Enclosing the natural occupation numbers of 1-phenylpyrrole

1-Phenylpyrrole, C₁₀H₉N, has the SMILES c1ccc(-n2cccc2)cc1, whose order numbers its heavy atoms. It is held planar, with these (y, z) in Å and their images under y → −y: C1 (0, −3.19), C2 (−1.20, −2.48), C3 (−1.21, −1.09), C4 (0, −0.37), N5 (0, 1.05), C6 (1.12, 1.87), C7 (0.71, 3.18). Hydrogens lie on the outer bisectors, with C–H = 1.09 Å. Ĥ is the Coulomb Hamiltonian of 8 of its 12 valence π electrons (68 electrons in all are frozen) in 8 orbitals: π₃² π₄² π₅² π₆² of Hartree–Fock (RHF) in 6-31G, and the lowest 4 of the 5 virtual π combinations closest to the STO-3G space. Its rounded integrals define a finite-basis problem, not the continuum one. Energies are in mEh, with totals counted from E(RHF) = −438.184 Eh. The Fock levels are π₃ −388 (21% each on C7 and C8), π₄ −347 (26% each on C10 and C3), π₅ −301 (36% each on C6 and C9), π₆ −297, π₇ 198 (25% on C4), π₈ 226 (26% each on C11 and C2), π₉ 299 (20% each on C6 and C9) and π₁₀ 363 (36% each on C7 and C8). Percentages are uncertified weights of orbitals on atoms and, below, of vectors in excitations i → a of the RHF determinant (only the largest are listed).

ψ is the lowest of 900 ¹A₁ states (in C₂v), and n₁ ≥ … ≥ n₈ are the eigenvalues of its spin-summed one-electron density matrix. Given sharp floors L under its energy and β under the next level, bound them from the energies E and occupations of trial states φ: the normalized Møller–Plesset wavefunctions through a given order. Bounds are rounded outwards. Widths are taken from the printed bounds; other table entries, intermediate steps and diagnostics use unrounded values.

As an exception, sums of occupations come from their rounded bounds. The margin (±) from Weyl's inequality is rounded up.

The second ¹A₁ level (47% π₆ → π₇), rounded down, is β = 235. A verified Cholesky factorization of Ĥ − β plus a rank-one term proves that only ψ lies below it (this step needs the whole matrix, and is not timed below). A converged Temple bound gives L ≈ −72.385. By Eckart, the angle between φ and ψ has sin²θ ≤ (E − L)/(β − L). Half of any orbital's occupation is a probability, sin²α, and no measurement separates two states by more than their angle, so α moves by at most θ. By min–max this holds for each n_k.

Order 2 lies 2.8125 above L, so θ ≤ arcsin √(2.8125/307.385) ≈ 0.09581. Its n₅ = 0.0419 has α = 0.1453, so ψ's lies between 2 sin²(0.1453 − θ) and 2 sin²(0.1453 + θ), in [0.004, 0.115]. Its n₄ = 1.9613 has α = 1.4312, so ψ's lies between 2 sin²(1.4312 − θ) and 2 sin²(1.4312 + θ), in [1.891, 1.997]. Weyl's inequality with the trace distance gives only n₅ = 0.0419 ± 0.192, which does not even prove it positive. The last column divides by the uncertified true n₅ = 0.0617.
φ | dimension | ms to find φ | E − L | θ ≤ | true θ (uncertified) | n₄ of φ | of ψ | n₅ of φ | of ψ | width/n₅
RHF | 1 | <0.1 | 72.4 | 0.507 | 0.31 | 2 | [1.529, 2] | 0 | [0, 0.471] | 7.6
order 1 | 81 | 0.7 | 11.7 | 0.197 | 0.13 | 1.9778 | [1.823, 2] | 0.0234 | [0, 0.180] | 2.9
order 2 | 611 | 1 | 2.81 | 0.0959 | 0.064 | 1.9613 | [1.891, 1.997] | 0.0419 | [0.004, 0.115] | 1.8
order 3 | 891 | 2 | 0.708 | 0.0480 | 0.031 | 1.9520 | [1.918, 1.977] | 0.0520 | [0.025, 0.087] | 1.0
order 4 | 900 | 2 | 0.178 | 0.0241 | 0.015 | 1.9474 | [1.930, 1.962] | 0.0571 | [0.042, 0.075] | 0.53
order 6 | 900 | 3 | 0.0107 | 0.00590 | 0.0034 | 1.9441 | [1.9401, 1.9479] | 0.0608 | [0.0568, 0.0650] | 0.13
order 8 | 900 | 4 | 0.000563 | 0.00136 | 0.00073 | 1.9434 | [1.9424, 1.9443] | 0.0616 | [0.0606, 0.0626] | 0.032

With order 8's θ ≤ 0.00136:
occupation | φ's natural orbital | in φ | α | in ψ
n₁ | 77% π₃ | 1.9667 | 1.4414 | [1.9659, 1.9674]
n₂ | 100% π₄ | 1.9505 | 1.4128 | [1.9496, 1.9514]
n₃ | 77% π₆ | 1.9495 | 1.4112 | [1.9486, 1.9504]
n₄ | 100% π₅ | 1.9434 | 1.4018 | [1.9424, 1.9443]
n₅ | 85% π₇ | 0.0616 | 0.1764 | [0.0606, 0.0626]
n₆ | 100% π₈ | 0.0506 | 0.1597 | [0.0497, 0.0515]
n₇ | 85% π₉ | 0.0434 | 0.1478 | [0.0426, 0.0442]
n₈ | 100% π₁₀ | 0.0344 | 0.1315 | [0.0336, 0.0351]

The weak occupations, from n₅ on, add up to [0.1865, 0.1934], while 8 less the others gives [0.1865, 0.1935]. Between 0.02 and 1.98, a common rule for choosing active orbitals, lie n₁ to n₈, and provably no others. Lowering L by 0.1 would widen n₅ to [0.049, 0.075], by 1 to [0.028, 0.107] and by 10 to [0, 0.242].